Which orbitals need the T2′ condition

Example 1: HOCH₂···H···SH with H1 1.10 Å from C and 2.62 Å from S (doublet), in the valence orbitals of 6-31G

The reacting complex HOCH₂···H···SH, with H1 1.10 Å from C and 2.62 Å from S, in a straight line. Its nuclei are fixed at these points, in Å:
H1 0.011 0.399 −0.523
C 0.02 0.626 −1.599
O −0.1 −0.538 −2.378
H4 −0.841 1.248 −1.836
H5 0.934 1.181 −1.838
H6 0.648 −1.117 −2.197
S −0.012 −0.144 2.04
H8 0.115 1.136 2.368
We keep 21 electrons in 17 localized ROHF/6-31G valence orbitals of the doublet, freeze 14 core electrons and leave out everything beyond the span of the intrinsic atomic orbitals (built on a minimal ANO-RCC basis). Filled in Hartree–Fock: 1 = σ(H1–C), 2 = σ(C–O), 3 = σ(C–H4), 4 = σ(C–H5), 5 = sp(O), 6 = p(O), 7 = σ(O–H6), 8 = s(S), 9 = p(S), 10 = σ(S–H8). Half filled: 11 = p′(S). Empty: 12 = σ*(H1–C), 13 = σ*(C–O), 14 = σ*(C–H4), 15 = σ*(C–H5), 16 = σ*(O–H6), 17 = σ*(S–H8).

H is the Hamiltonian in these orbitals, defined by its integrals rounded to doubles, and E₀ is its lowest doublet energy, in this finite basis and not the continuum. Energies are in millihartree, measured from the Hartree–Fock energy, rounded to −513.02271 hartree. Hartree–Fock means the solution that our iterations reach, which need not be the lowest. Bounds are proved, rounding errors included, and other numbers are only computed. The bounds are rounded outwards, and the windows between them come from the printed numbers, as do percentages. A solve can stop short of its optimum, usually by under 0.1 millihartree, so two solves of the same program can differ slightly.

A lower bound L comes from a semidefinite program that writes H − L as a sum of squares, plus terms that vanish at this electron number and spin. The P, Q and G conditions supply the squares O†O in which O is a sum of terms a_p a_q (P), of terms a†_p a†_q (Q), or of terms a†_p a_q and a constant (G). The T2′ condition supplies (C + u)†(C + u) + (C + v)(C + v)†, whose three-body parts cancel. Here C is a sum of cubic terms a†_p a_q a_r, and u and v are sums of single annihilators. We take the state with S_z = S, and use the terms of T2′ that change S_z by ½. The dual program minimizes the energy over one- and two-electron density matrices that give the vanishing terms a zero mean and no allowed square a negative one. No real state need have these relaxed density matrices. A square's mean is a quadratic form in its coefficients, so each condition says that this form's matrix has no negative eigenvalue. To write it, we normal-order the terms with respect to Hartree–Fock, and count distinct products of spin-orbital operators as orthonormal.

An upper bound comes from a trial state, for which we try two or more choices of orbitals and starting point, suggested by a rough solve with T2′, and keep the most promising. Apart from the bound, we compute the state's second-order perturbation correction, from a random sample of its terms if there are too many to sum.

A selected-CI trial state of about 1 million determinants in localized orbitals gives E₀ ≤ −134.3, and second-order perturbation theory would lower its energy by less than 0.01. P, Q and G give E₀ ≥ −164.8, so the window between the bounds is 30.5 wide.

The whole T2′ matrix has rows for 17³ = 4913 index triples pqr. It gives E₀ ≥ −134.9, a window of 0.6. To see which orbitals it needs, we now allow only the triples with at least two indices in a set A, and let u and v range over all orbitals. Each round tries adding each group of orbitals to A, and also loosening the rule so that a triple needs one index fewer in A, and keeps the change that gains most per new triple. We stop once we have 94% of the whole matrix's gain or 70% of its triples, or when only one group is left. A group's change in occupation is the sum of |occupation − Hartree–Fock occupation| over its orbitals.
group | orbitals | change in occupation in the trial state | in the relaxed density matrices of P, Q and G
σ(H1–C) | 1, 12 | 0.046 | 0.059
σ(C–O) | 2, 13 | 0.054 | 0.069
σ(C–H4) | 3, 14 | 0.046 | 0.060
σ(C–H5) | 4, 15 | 0.046 | 0.059
sp(O) | 5 | 0.005 | 0.011
p(O) | 6 | 0.003 | 0.012
σ(O–H6) | 7, 16 | 0.047 | 0.055
s(S) | 8 | 0.004 | 0.005
p(S) | 9 | 0.001 | 0.033
σ(S–H8) | 10, 17 | 0.057 | 0.061
p′(S) | 11 | 0.001 | 0.045

Before trying a change, we find the lowest and the fifth-lowest eigenvalue of the enlarged T2′ matrix at the present relaxed density matrices, in thousandths. A negative eigenvalue is a violation, and any above −0.05 is shown as 0. We also find the excess pair energy: how much lower the relaxed density matrices put the mean of H's double excitations ij → ab, from occupied to empty orbitals, than the trial state does. It counts the excitations whose four indices would contain an allowed triple for the first time. We leave it out where it is negligible for every change, and altogether if the relaxed one-electron density matrix, with either none or all of the triples, is far from the trial state's.

Round 1, with A empty.
change | new triples | lowest eigenvalue | fifth | excess pair energy
σ(H1–C) | 188 | −5.7 | −4.3 | 4.3
σ(C–O) | 188 | −4.2 | −3.5 | 7.3
σ(C–H4) | 188 | −5.8 | −4.1 | 4.2
σ(C–H5) | 188 | −6.2 | −4.4 | 4.4
sp(O) | 49 | 0 | 0 | 0.9
p(O) | 49 | 0 | 0 | 0.8
σ(O–H6) | 188 | −3.5 | −2.7 | 3.3
s(S) | 49 | 0 | 0 | 0.2
p(S) | 49 | 0 | 0 | 0.1
σ(S–H8) | 188 | −4.8 | −1.4 | 0.5
p′(S) | 49 | 0 | 0 | 0.0
Gains (here and below, from the unrounded bounds), largest first: σ(C–H4) 2.2, σ(C–H5) 2.2, σ(H1–C) 1.8, σ(C–O) 1.1, σ(O–H6) 0.52, σ(S–H8) 0.10, sp(O) 0.00, p(O) 0.00, s(S) 0.00, p(S) 0.00, p′(S) 0.00.
We add σ(C–H4), which allows 2³ + 3·2²·15 = 188 triples and gives E₀ ≥ −162.6, a window of 28.3.

Round 2, with A = {3, 14}.
change | new triples | lowest eigenvalue | fifth | excess pair energy
σ(H1–C) | 500 | −11.5 | −9.3 | 10.3
σ(C–O) | 500 | −10.0 | −8.3 | 13.2
σ(C–H5) | 500 | −11.6 | −9.6 | 10.4
sp(O) | 217 | −2.2 | −1.4 | 1.7
p(O) | 217 | −1.5 | −1.0 | 1.0
σ(O–H6) | 500 | −5.7 | −4.8 | 4.5
s(S) | 217 | −0.3 | −0.2 | 0.2
p(S) | 217 | −1.7 | −1.3 | 0.1
σ(S–H8) | 500 | −5.2 | −2.6 | 0.5
p′(S) | 217 | −1.9 | −1.6 | 0.1
looser rule | 1350 | −11.5 | −10.5 | 8.4
Gains, largest first: looser rule 8.7, σ(C–H5) 7.5, σ(H1–C) 7.1, σ(C–O) 6.4, σ(O–H6) 1.8, sp(O) 0.55, p(O) 0.24, σ(S–H8) 0.19, p′(S) 0.13, p(S) 0.05, s(S) 0.02.
We add σ(C–H5), which allows 4³ + 3·4²·13 = 688 triples and gives E₀ ≥ −155.1, a window of 20.8.

Round 3, with A = {3, 4, 14, 15}.
change | new triples | lowest eigenvalue | fifth | excess pair energy
σ(H1–C) | 716 | −6.1 | −5.7 | 4.1
σ(C–O) | 716 | −6.6 | −6.1 | 7.4
sp(O) | 337 | −1.7 | −1.4 | 1.9
p(O) | 337 | −2.1 | −2.0 | 2.1
σ(O–H6) | 716 | −6.2 | −4.8 | 4.6
s(S) | 337 | −0.5 | −0.4 | 0.2
p(S) | 337 | −1.7 | −1.3 | 0.1
σ(S–H8) | 716 | −5.9 | −5.0 | 0.6
p′(S) | 337 | −2.6 | −1.7 | 0.1
looser rule | 2028 | −9.0 | −7.9 | 4.3
Gains, largest first: looser rule 9.6, σ(C–O) 7.0, σ(H1–C) 6.5, σ(O–H6) 2.9, p(O) 1.2, sp(O) 0.92, σ(S–H8) 0.28, p′(S) 0.27, p(S) 0.08, s(S) 0.06.
We add σ(C–O), which allows 6³ + 3·6²·11 = 1404 triples and gives E₀ ≥ −148.1, a window of 13.8.

Round 4, with A = {2–4, 13–15}.
change | new triples | lowest eigenvalue | fifth | excess pair energy
σ(H1–C) | 836 | −5.6 | −4.5 | 2.2
sp(O) | 409 | −1.5 | −1.2 | 1.2
p(O) | 409 | −1.5 | −1.2 | 0.9
σ(O–H6) | 836 | −5.7 | −4.4 | 2.8
s(S) | 409 | −0.9 | −0.5 | 0.2
p(S) | 409 | −2.4 | −1.8 | 0.1
σ(S–H8) | 836 | −10.8 | −5.2 | 0.5
p′(S) | 409 | −3.5 | −2.7 | 0.1
looser rule | 2178 | −10.0 | −7.4 | 1.7
Gains, largest first: looser rule 9.2, σ(H1–C) 6.5, σ(O–H6) 4.2, sp(O) 1.3, p(O) 1.0, p′(S) 0.43, σ(S–H8) 0.37, p(S) 0.09, s(S) 0.08.
We add σ(H1–C), which allows 8³ + 3·8²·9 = 2240 triples and gives E₀ ≥ −141.6, a window of 7.3.

Round 5, with A = {1–4, 12–15}.
change | new triples | lowest eigenvalue | fifth | excess pair energy
sp(O) | 433 | −1.1 | −0.9 | 0.7
p(O) | 433 | −1.3 | −1.0 | 0.6
σ(O–H6) | 860 | −4.8 | −4.1 | 2.0
s(S) | 433 | −1.0 | −0.7 | 0.2
p(S) | 433 | −2.1 | −1.6 | 0.1
σ(S–H8) | 860 | −12.5 | −4.6 | 0.5
p′(S) | 433 | −2.8 | −2.4 | 0.1
looser rule | 1944 | −8.6 | −5.3 | 1.1
Gains, largest first: looser rule 4.8, σ(O–H6) 4.4, sp(O) 1.3, p(O) 0.83, σ(S–H8) 0.62, p′(S) 0.60, s(S) 0.29, p(S) 0.13.
We add σ(O–H6), which allows 10³ + 3·10²·7 = 3100 triples and gives E₀ ≥ −137.2, a window of 2.9.

Round 6, with A = {1–4, 7, 12–16}.
change | new triples | lowest eigenvalue | fifth | excess pair energy
sp(O) | 409 | −0.7 | −0.3 | 0.0
p(O) | 409 | −0.7 | −0.4 | 0.0
s(S) | 409 | −1.6 | −1.0 | 0.2
p(S) | 409 | −7.1 | −3.0 | 0.1
σ(S–H8) | 788 | −14.3 | −8.2 | 0.4
p′(S) | 409 | −6.3 | −3.3 | 0.1
looser rule | 1470 | −10.8 | −9.6 | 0.1
Gains, largest first: looser rule 1.7, p′(S) 0.65, p(O) 0.61, σ(S–H8) 0.56, sp(O) 0.45, s(S) 0.32, p(S) 0.16.
We add p′(S), which allows 11³ + 3·11²·6 = 3509 triples and gives E₀ ≥ −136.6, a window of 2.3.

So 71% of the triples gain 28.2 of the possible 29.9, or 94%.

Example 2: MnCH⁻ with its C–H bond stretched to 2.60 Å (doublet), in 6-31G

The definitions and methods carry over from above, with every symbol now referring to this example.

MnCH⁻, with its C–H bond stretched from 1.09 to 2.60 Å. Its nuclei are fixed at these points, in Å:
Mn 0 0 0.458
C 0 0 −1.262
H 0 0 −3.862
We keep 13 electrons in 28 localized ROHF/6-31G orbitals of the doublet, and freeze 20 core electrons. Filled in Hartree–Fock: 1 = dyz(Mn), 2 = dxy(Mn), 3 = s(Mn), 4 = πx(Mn–C), 5 = s(C), 6 = σ(C–H). Half filled: 7 = py(C). Empty: 8 = d(Mn), 9 = d′(Mn), 10 = πx*(Mn–C), 11 = σ*(C–H). Outer (empty, and beyond the valence shells): 12–23 = s, px, py, pz, px′, py′, pz′, dxy, dyz, dz², dxz, dx²−y² on Mn; 24–27 = s, px, py, pz on C; 28 = s on H.

Energies are in millihartree, measured from the Hartree–Fock energy, rounded to −1187.47649 hartree.

A selected-CI trial state of about 1 million determinants in natural orbitals gives E₀ ≤ −587.1, and second-order perturbation theory would lower its energy by 15.7. P, Q and G give E₀ ≥ −718.6, so the window between the bounds is 131.5 wide.

The whole T2′ matrix has rows for 28³ = 21952 index triples pqr. It gives E₀ ≥ −618.0, a window of 30.9. To see which orbitals it needs, we now allow only the triples with all three indices in a set A, and let u and v range over all orbitals.
group | orbitals | change in occupation in the trial state | in the relaxed density matrices of P, Q and G
filled(Mn) | 1–3 | 1.893 | 2.094
πx(Mn–C) | 4, 10 | 0.757 | 0.798
s(C) | 5 | 0.057 | 0.136
σ(C–H) | 6, 11 | 1.626 | 1.401
py(C) | 7 | 0.284 | 0.249
empty(Mn) | 8, 9 | 1.957 | 1.945
outer(Mn) | 12–23 | 0.162 | 0.371
outer(C) | 24–27 | 0.044 | 0.070
outer(H) | 28 | 0.012 | 0.011

We start with filled(Mn) and empty(Mn), where the trial state changes the occupations most. That allows 5³ = 125 triples and gives E₀ ≥ −718.6, a window of 131.5.

Round 1, with A = {1–3, 8, 9}.
change | new triples | lowest eigenvalue | fifth
πx(Mn–C) | 218 | −34.4 | −25.0
s(C) | 91 | −5.2 | −3.1
σ(C–H) | 218 | −50.5 | −26.9
py(C) | 91 | −19.1 | −16.2
outer(Mn) | 4788 | −17.6 | −12.6
outer(C) | 604 | −3.8 | −1.2
outer(H) | 91 | −3.3 | −0.6
looser rule | 1725 | −67.2 | −42.4
Gains (here and below, from the unrounded bounds), largest first: looser rule 4.8, outer(Mn) 2.9, πx(Mn–C) 0.79, σ(C–H) 0.79, py(C) 0.14, s(C) 0.05, outer(C) 0.02, outer(H) 0.02.
We add πx(Mn–C), which allows 7³ = 343 triples and gives E₀ ≥ −717.8, a window of 130.7.

Round 2, with A = {1–4, 8–10}.
change | new triples | lowest eigenvalue | fifth
s(C) | 169 | −16.8 | −8.9
σ(C–H) | 386 | −68.9 | −48.7
py(C) | 169 | −43.4 | −33.7
outer(Mn) | 6516 | −45.6 | −33.1
outer(C) | 988 | −6.7 | −3.0
outer(H) | 169 | −0.5 | −0.3
looser rule | 3087 | −98.1 | −87.0
Gains, largest first: looser rule 25.0, outer(Mn) 14.2, σ(C–H) 3.7, py(C) 2.0, s(C) 0.91, outer(C) 0.32, outer(H) 0.03.
We add py(C), which allows 8³ = 512 triples and gives E₀ ≥ −715.9, a window of 128.8.

Round 3, with A = {1–4, 7–10}.
change | new triples | lowest eigenvalue | fifth
s(C) | 217 | −20.0 | −15.2
σ(C–H) | 488 | −80.1 | −56.9
outer(Mn) | 7488 | −56.0 | −46.7
outer(C) | 1216 | −8.7 | −4.9
outer(H) | 217 | −0.7 | −0.4
looser rule | 3840 | −98.0 | −78.9
Gains, largest first: looser rule 33.0, outer(Mn) 24.2, σ(C–H) 6.9, s(C) 3.0, outer(C) 1.1, outer(H) 0.07.
We add σ(C–H), which allows 10³ = 1000 triples and gives E₀ ≥ −709.0, a window of 121.9.

Round 4, with A = {1–4, 6–11}.
change | new triples | lowest eigenvalue | fifth
s(C) | 331 | −31.6 | −29.7
outer(Mn) | 9648 | −65.8 | −59.1
outer(C) | 1744 | −11.4 | −8.8
outer(H) | 331 | −2.2 | −0.9
looser rule | 5400 | −75.6 | −67.8
Gains, largest first: looser rule 45.0, outer(Mn) 38.9, s(C) 10.1, outer(C) 4.3, outer(H) 0.14.
We add s(C), which allows 11³ = 1331 triples and gives E₀ ≥ −698.8, a window of 111.7.

Round 5, with A = {1–11}.
change | new triples | lowest eigenvalue | fifth
outer(Mn) | 10836 | −63.6 | −58.2
outer(C) | 2044 | −13.1 | −10.7
outer(H) | 397 | −1.7 | −1.4
looser rule | 6171 | −59.5 | −55.1
Gains, largest first: looser rule 59.5, outer(Mn) 51.6, outer(C) 11.7, outer(H) 0.48.
We loosen the rule to at least two indices in A, which allows 11³ + 3·11²·17 = 7502 triples and gives E₀ ≥ −639.3, a window of 52.2.

Round 6, with A = {1–11}.
change | new triples | lowest eigenvalue | fifth
outer(Mn) | 12600 | −22.2 | −10.5
outer(C) | 4648 | −8.8 | −5.5
outer(H) | 1138 | −1.4 | −0.5
looser rule | 9537 | −21.9 | −11.3
Gains, largest first: looser rule 19.0, outer(Mn) 18.8, outer(C) 9.8, outer(H) 0.52.
We add outer(C), which allows 15³ + 3·15²·13 = 12150 triples and gives E₀ ≥ −629.5, a window of 42.4.

Round 7, with A = {1–11, 24–27}.
change | new triples | lowest eigenvalue | fifth
outer(Mn) | 9720 | −15.1 | −6.8
outer(H) | 1162 | −0.7 | −0.2
looser rule | 7605 | −14.2 | −6.1
Gains, largest first: outer(Mn) 11.3, looser rule 10.3, outer(H) 0.18.
We loosen the rule to at least one index in A, which allows 28³ − 13³ = 19755 triples and gives E₀ ≥ −619.2, a window of 32.1.

So 90% of the triples gain 99.4 of the possible 100.6, or 99%.

Example 3: the methyleneamidogen radical with the three bonds at C each 32° out of plane, in 6-31G

The definitions and methods carry over from above, with every symbol now referring to this example.

The methyleneamidogen radical (CH₂N, SMILES C=[N]), with the three bonds at C each 32° out of plane. Its nuclei are fixed at these points, in Å:
C −0.437 −0.347 0
N 0.635 0.221 0
H3 −0.913 0.269 −0.772
H4 −0.913 0.269 0.772
We keep 11 electrons in 20 localized ROHF/6-31G orbitals of the doublet, and freeze 4 core electrons. Filled in Hartree–Fock: 1 = σ(C–N), 2 = π(C–N), 3 = σ(C–H3), 4 = σ(C–H4), 5 = sp(N). Half filled: 6 = pz(N). Empty: 7 = σ*(C–N), 8 = π*(C–N), 9 = σ*(C–H3), 10 = σ*(C–H4). Outer (empty, and beyond the valence shells): 11–14 = s, px, py, pz on C; 15–18 = s, px, py, pz on N; 19 = s on H3; 20 = s on H4.

Energies are in millihartree, measured from the Hartree–Fock energy, rounded to −93.25810 hartree.

A selected-CI trial state of about 1 million determinants in natural orbitals gives E₀ ≤ −219.7, and second-order perturbation theory would lower its energy by 0.36. P, Q and G give E₀ ≥ −278.1, so the window between the bounds is 58.4 wide.

The whole T2′ matrix has rows for 20³ = 8000 index triples pqr. It gives E₀ ≥ −222.1, a window of 2.4. To see which orbitals it needs, we now allow only the triples with at least two indices in a set A, and let u and v range over all orbitals. Where two tries are the same up to symmetry, we may solve just one.
group | orbitals | change in occupation in the trial state | in the relaxed density matrices of P, Q and G
σ(C–N) | 1, 7 | 0.046 | 0.062
π(C–N) | 2, 8 | 0.251 | 0.319
σ(C–H3) | 3, 9 | 0.072 | 0.099
σ(C–H4) | 4, 10 | 0.071 | 0.099
sp(N) | 5 | 0.026 | 0.051
pz(N) | 6 | 0.002 | 0.024
outer s(C) | 11 | 0.003 | 0.004
outer p(C) | 12–14 | 0.012 | 0.020
outer s(N) | 15 | 0.007 | 0.010
outer p(N) | 16–18 | 0.021 | 0.031
outer(H3) | 19 | 0.003 | 0.005
outer(H4) | 20 | 0.003 | 0.005

We also find the excess pair energy: how much lower the relaxed density matrices put the mean of H's double excitations ij → ab, from occupied to empty orbitals, than the trial state does. It counts the excitations whose four indices would contain an allowed triple for the first time. We leave it out where it is negligible for every change, and altogether if the relaxed one-electron density matrix, with either none or all of the triples, is far from the trial state's.

Round 1, with A empty.
change | new triples | lowest eigenvalue | fifth | excess pair energy
σ(C–N) | 224 | −1.7 | −1.2 | 10.9
π(C–N) | 224 | −4.0 | −1.9 | 10.6
σ(C–H3) | 224 | −2.4 | −1.6 | 8.7
σ(C–H4) | 224 | −2.4 | −1.6 | 8.7
sp(N) | 58 | 0 | 0 | 4.9
pz(N) | 58 | 0 | 0 | 0.2
outer s(C) | 58 | 0 | 0 | 0.3
outer p(C) | 486 | 0 | 0 | 1.8
outer s(N) | 58 | 0 | 0 | 0.6
outer p(N) | 486 | 0 | 0 | 3.3
outer(H3) | 58 | 0 | 0 | 0.5
outer(H4) | 58 | 0 | 0 | 0.5
Gains (here and below, from the unrounded bounds), largest first: σ(C–N) 0.16, π(C–N) 0.14, σ(C–H3) 0.13, σ(C–H4) 0.13, sp(N) 0.00, pz(N) 0.00, outer s(C) 0.00, outer p(C) 0.00, outer s(N) 0.00, outer p(N) 0.00, outer(H3) 0.00, outer(H4) 0.00.
We add σ(C–N), which allows 2³ + 3·2²·18 = 224 triples and gives E₀ ≥ −278.0, a window of 58.3.

Round 2, with A = {1, 7}.
change | new triples | lowest eigenvalue | fifth | excess pair energy
π(C–N) | 608 | −7.3 | −5.2 | 13.3
σ(C–H3) | 608 | −6.7 | −5.5 | 11.8
σ(C–H4) | 608 | −6.6 | −5.5 | 11.8
sp(N) | 262 | −4.2 | −3.5 | 7.2
pz(N) | 262 | −2.6 | −2.0 | 0.8
outer s(C) | 262 | −0.4 | −0.3 | 0.6
outer p(C) | 1026 | −1.6 | −1.3 | 3.2
outer s(N) | 262 | −1.0 | −0.6 | 1.6
outer p(N) | 1026 | −2.8 | −1.7 | 4.0
outer(H3) | 262 | −0.5 | −0.3 | 0.6
outer(H4) | 262 | −0.5 | −0.3 | 0.6
looser rule | 1944 | −12.0 | −8.1 | 10.1
Gains, largest first: looser rule 13.8, π(C–N) 3.3, σ(C–H3) 3.0, σ(C–H4) 3.0, sp(N) 1.4, outer p(N) 1.2, outer p(C) 0.65, pz(N) 0.60, outer s(N) 0.18, outer s(C) 0.07, outer(H3) 0.06, outer(H4) 0.06.
We loosen the rule to at least one index in A, which allows 20³ − 18³ = 2168 triples and gives E₀ ≥ −264.2, a window of 44.5.

Round 3, with A = {1, 7}.
change | new triples | lowest eigenvalue | fifth | excess pair energy
π(C–N) | 1736 | −17.1 | −11.1 | 12.5
σ(C–H3) | 1736 | −14.9 | −9.2 | 9.7
σ(C–H4) | 1736 | −14.9 | −9.2 | 9.7
sp(N) | 919 | −11.5 | −6.3 | 6.6
pz(N) | 919 | −8.7 | −6.0 | 3.4
outer s(C) | 919 | −0.7 | −0.6 | 1.1
outer p(C) | 2457 | −2.2 | −1.9 | 3.8
outer s(N) | 919 | −1.7 | −1.3 | 2.6
outer p(N) | 2457 | −3.1 | −2.3 | 4.8
outer(H3) | 919 | −1.4 | −0.9 | 0.6
outer(H4) | 919 | −1.4 | −0.9 | 0.6
Gains, largest first: π(C–N) 17.3, σ(C–H3) 13.5, σ(C–H4) 13.5, sp(N) 9.7, outer p(N) 7.7, pz(N) 6.6, outer p(C) 6.3, outer s(N) 2.8, outer s(C) 1.7, outer(H3) 1.5, outer(H4) 1.5.
We add sp(N), which allows 20³ − 17³ = 3087 triples and gives E₀ ≥ −254.5, a window of 34.8.

Round 4, with A = {1, 5, 7}.
change | new triples | lowest eigenvalue | fifth | excess pair energy
π(C–N) | 1538 | −16.1 | −9.1 | 9.0
σ(C–H3) | 1538 | −12.7 | −8.4 | 8.4
σ(C–H4) | 1538 | −12.7 | −8.4 | 8.4
pz(N) | 817 | −7.1 | −5.1 | 2.7
outer s(C) | 817 | −0.7 | −0.5 | 1.0
outer p(C) | 2169 | −2.1 | −1.7 | 3.2
outer s(N) | 817 | −1.2 | −1.0 | 0.7
outer p(N) | 2169 | −2.0 | −1.8 | 2.0
outer(H3) | 817 | −1.3 | −1.0 | 0.4
outer(H4) | 817 | −1.3 | −1.0 | 0.4
Gains, largest first: π(C–N) 15.4, σ(C–H3) 13.1, σ(C–H4) 13.1, pz(N) 6.3, outer p(N) 5.8, outer p(C) 5.6, outer s(N) 2.4, outer s(C) 1.6, outer(H3) 1.5, outer(H4) 1.5.
We add π(C–N), which allows 20³ − 15³ = 4625 triples and gives E₀ ≥ −239.2, a window of 19.5.

Round 5, with A = {1, 2, 5, 7, 8}.
change | new triples | lowest eigenvalue | fifth | excess pair energy
σ(C–H3) | 1178 | −8.9 | −5.2 | 4.3
σ(C–H4) | 1178 | −8.9 | −5.2 | 4.3
pz(N) | 631 | −4.7 | −3.2 | 1.4
outer s(C) | 631 | −0.6 | −0.5 | 0.4
outer p(C) | 1647 | −1.8 | −1.4 | 1.3
outer s(N) | 631 | −0.7 | −0.6 | 0.4
outer p(N) | 1647 | −1.4 | −1.0 | 1.0
outer(H3) | 631 | −0.9 | −0.7 | 0.3
outer(H4) | 631 | −0.9 | −0.7 | 0.3
Gains, largest first: σ(C–H3) 9.8, σ(C–H4) 9.8, pz(N) 5.5, outer p(C) 3.8, outer p(N) 2.9, outer(H3) 1.2, outer(H4) 1.2, outer s(C) 1.1, outer s(N) 1.1.
We add pz(N), which allows 20³ − 14³ = 5256 triples and gives E₀ ≥ −233.7, a window of 14.0.

Round 6, with A = {1, 2, 5–8}.
change | new triples | lowest eigenvalue | fifth | excess pair energy
σ(C–H3) | 1016 | −6.4 | −3.6 | 3.7
σ(C–H4) | 1016 | −6.4 | −3.6 | 3.7
outer s(C) | 547 | −0.5 | −0.3 | 0.3
outer p(C) | 1413 | −1.3 | −1.1 | 1.2
outer s(N) | 547 | −0.4 | −0.3 | 0.1
outer p(N) | 1413 | −1.0 | −0.7 | 0.4
outer(H3) | 547 | −0.8 | −0.6 | 0.3
outer(H4) | 547 | −0.8 | −0.6 | 0.3
Gains, largest first: σ(C–H3) 7.4, σ(C–H4) 7.4, outer p(C) 3.0, outer p(N) 1.5, outer(H3) 0.97, outer(H4) 0.97, outer s(C) 0.85, outer s(N) 0.53.
We add σ(C–H3), which allows 20³ − 12³ = 6272 triples and gives E₀ ≥ −226.3, a window of 6.6.

So 78% of the triples gain 51.8 of the possible 56.0, or 92%.

Example 4: H₇²⁺ as a straight chain with spacing 0.95 Å (doublet), in cc-pVDZ

The definitions and methods carry over from above, with every symbol now referring to this example.

H₇²⁺, as a straight chain with spacing 0.95 Å. Its nuclei are fixed at these points, in Å:
H1 0 0 −2.85
H2 0 0 −1.9
H3 0 0 −0.95
H4 0 0 0
H5 0 0 0.95
H6 0 0 1.9
H7 0 0 2.85
We keep all 5 electrons in 35 localized ROHF/cc-pVDZ orbitals of the doublet. Filled in Hartree–Fock: 1 = σ(H1–H2–H3), 2 = σ(H5–H6–H7). Half filled: 3 = s(H1) + s(H2) − s(H4) + s(H6) + s(H7). Empty: 4 = σ*(H1–H2), 5 = σ*(H2–H3–H4), 6 = σ*(H4–H5–H6), 7 = σ*(H6–H7). Outer (empty, and beyond the valence shells): 8–11 = s, px, py, pz on H1; 12–15 = s, px, py, pz on H2; 16–19 = s, px, py, pz on H3; 20–23 = s, px, py, pz on H4; 24–27 = s, px, py, pz on H5; 28–31 = s, px, py, pz on H6; 32–35 = s, px, py, pz on H7.

Energies are in millihartree, measured from the Hartree–Fock energy, rounded to −2.75618 hartree.

A selected-CI trial state of about 200,000 determinants in natural orbitals gives E₀ ≤ −132.65, and second-order perturbation theory would lower its energy by less than 0.01. P, Q and G give E₀ ≥ −138.76, so the window between the bounds is 6.11 wide.

The whole T2′ matrix has rows for 35³ = 42875 index triples pqr. It gives E₀ ≥ −132.85, a window of 0.20. To see which orbitals it needs, we now allow only the triples with at least one index in a set A, and let u and v range over all orbitals. Each round tries adding each group of orbitals to A, and keeps the change that gains most per new triple. Where two tries are the same up to symmetry, we may solve just one.
group | orbitals | change in occupation in the trial state | in the relaxed density matrices of P, Q and G
σ(H1–H2–H3) | 1 | 0.089 | 0.095
σ(H5–H6–H7) | 2 | 0.089 | 0.095
mixed(3) | 3 | 0.001 | 0.001
σ(H1–H2) | 4 | 0.033 | 0.035
σ(H2–H3–H4) | 5 | 0.042 | 0.045
σ(H4–H5–H6) | 6 | 0.042 | 0.045
σ(H6–H7) | 7 | 0.033 | 0.035
outer(H) | 8–35 | 0.028 | 0.030

We also find the excess pair energy: how much lower the relaxed density matrices put the mean of H's double excitations ij → ab, from occupied to empty orbitals, than the trial state does. It counts the excitations whose four indices would contain an allowed triple for the first time. We leave it out where it is negligible for every change, and altogether if the relaxed one-electron density matrix, with either none or all of the triples, is far from the trial state's.

Round 1, with A empty.
change | new triples | lowest eigenvalue | fifth | excess pair energy
σ(H1–H2–H3) | 3571 | −7.6 | −3.9 | 2.2
σ(H5–H6–H7) | 3571 | −7.6 | −3.9 | 2.2
mixed(3) | 3571 | −5.9 | −4.7 | 1.3
σ(H1–H2) | 3571 | −2.2 | −1.1 | 0.7
σ(H2–H3–H4) | 3571 | −2.3 | −1.3 | 1.4
σ(H4–H5–H6) | 3571 | −2.3 | −1.3 | 1.4
σ(H6–H7) | 3571 | −2.2 | −1.1 | 0.7
outer(H) | 42532 | −0.8 | −0.7 | 0.7
Gains (here and below, from the unrounded bounds), largest first: outer(H) 3.1, σ(H1–H2–H3) 1.4, σ(H5–H6–H7) 1.4, mixed(3) 0.73, σ(H2–H3–H4) 0.38, σ(H4–H5–H6) 0.38, σ(H1–H2) 0.33, σ(H6–H7) 0.33.
We add σ(H1–H2–H3), which allows 35³ − 34³ = 3571 triples and gives E₀ ≥ −137.36, a window of 4.71.

Round 2, with A = {1}.
change | new triples | lowest eigenvalue | fifth | excess pair energy
σ(H5–H6–H7) | 3367 | −8.2 | −6.0 | 1.9
mixed(3) | 3367 | −5.9 | −4.9 | 0.7
σ(H1–H2) | 3367 | −2.0 | −1.2 | 0.1
σ(H2–H3–H4) | 3367 | −2.7 | −1.8 | 0.4
σ(H4–H5–H6) | 3367 | −3.6 | −2.8 | 0.9
σ(H6–H7) | 3367 | −2.8 | −2.1 | 0.5
outer(H) | 39088 | −2.0 | −1.4 | 0.4
Gains, largest first: σ(H5–H6–H7) 3.0, outer(H) 2.9, mixed(3) 2.1, σ(H4–H5–H6) 1.5, σ(H2–H3–H4) 1.2, σ(H6–H7) 1.2, σ(H1–H2) 0.85.
We add σ(H5–H6–H7), which allows 35³ − 33³ = 6938 triples and gives E₀ ≥ −134.34, a window of 1.69.

Round 3, with A = {1, 2}.
change | new triples | lowest eigenvalue | fifth | excess pair energy
mixed(3) | 3169 | −2.0 | −0.9 | 0.2
σ(H1–H2) | 3169 | −0.7 | −0.3 | 0.0
σ(H2–H3–H4) | 3169 | −1.0 | −0.5 | 0.1
σ(H4–H5–H6) | 3169 | −1.0 | −0.4 | 0.1
σ(H6–H7) | 3169 | −0.7 | −0.3 | 0.0
outer(H) | 35812 | −0.8 | −0.4 | 0.1
Gains, largest first: outer(H) 1.1, mixed(3) 1.0, σ(H2–H3–H4) 0.62, σ(H4–H5–H6) 0.62, σ(H1–H2) 0.45, σ(H6–H7) 0.45.
We add mixed(3), which allows 35³ − 32³ = 10107 triples and gives E₀ ≥ −133.32, a window of 0.67.

Round 4, with A = {1–3}.
change | new triples | lowest eigenvalue | fifth
σ(H1–H2) | 2977 | −0.2 | −0.1
σ(H2–H3–H4) | 2977 | −0.2 | −0.1
σ(H4–H5–H6) | 2977 | −0.2 | −0.1
σ(H6–H7) | 2977 | −0.2 | −0.1
outer(H) | 32704 | −0.2 | −0.1
Gains, largest first: outer(H) 0.34, σ(H2–H3–H4) 0.20, σ(H4–H5–H6) 0.20, σ(H1–H2) 0.14, σ(H6–H7) 0.14.
We add σ(H2–H3–H4), which allows 35³ − 31³ = 13084 triples and gives E₀ ≥ −133.12, a window of 0.47.

So 31% of the triples gain 5.64 of the possible 5.91, or 95%.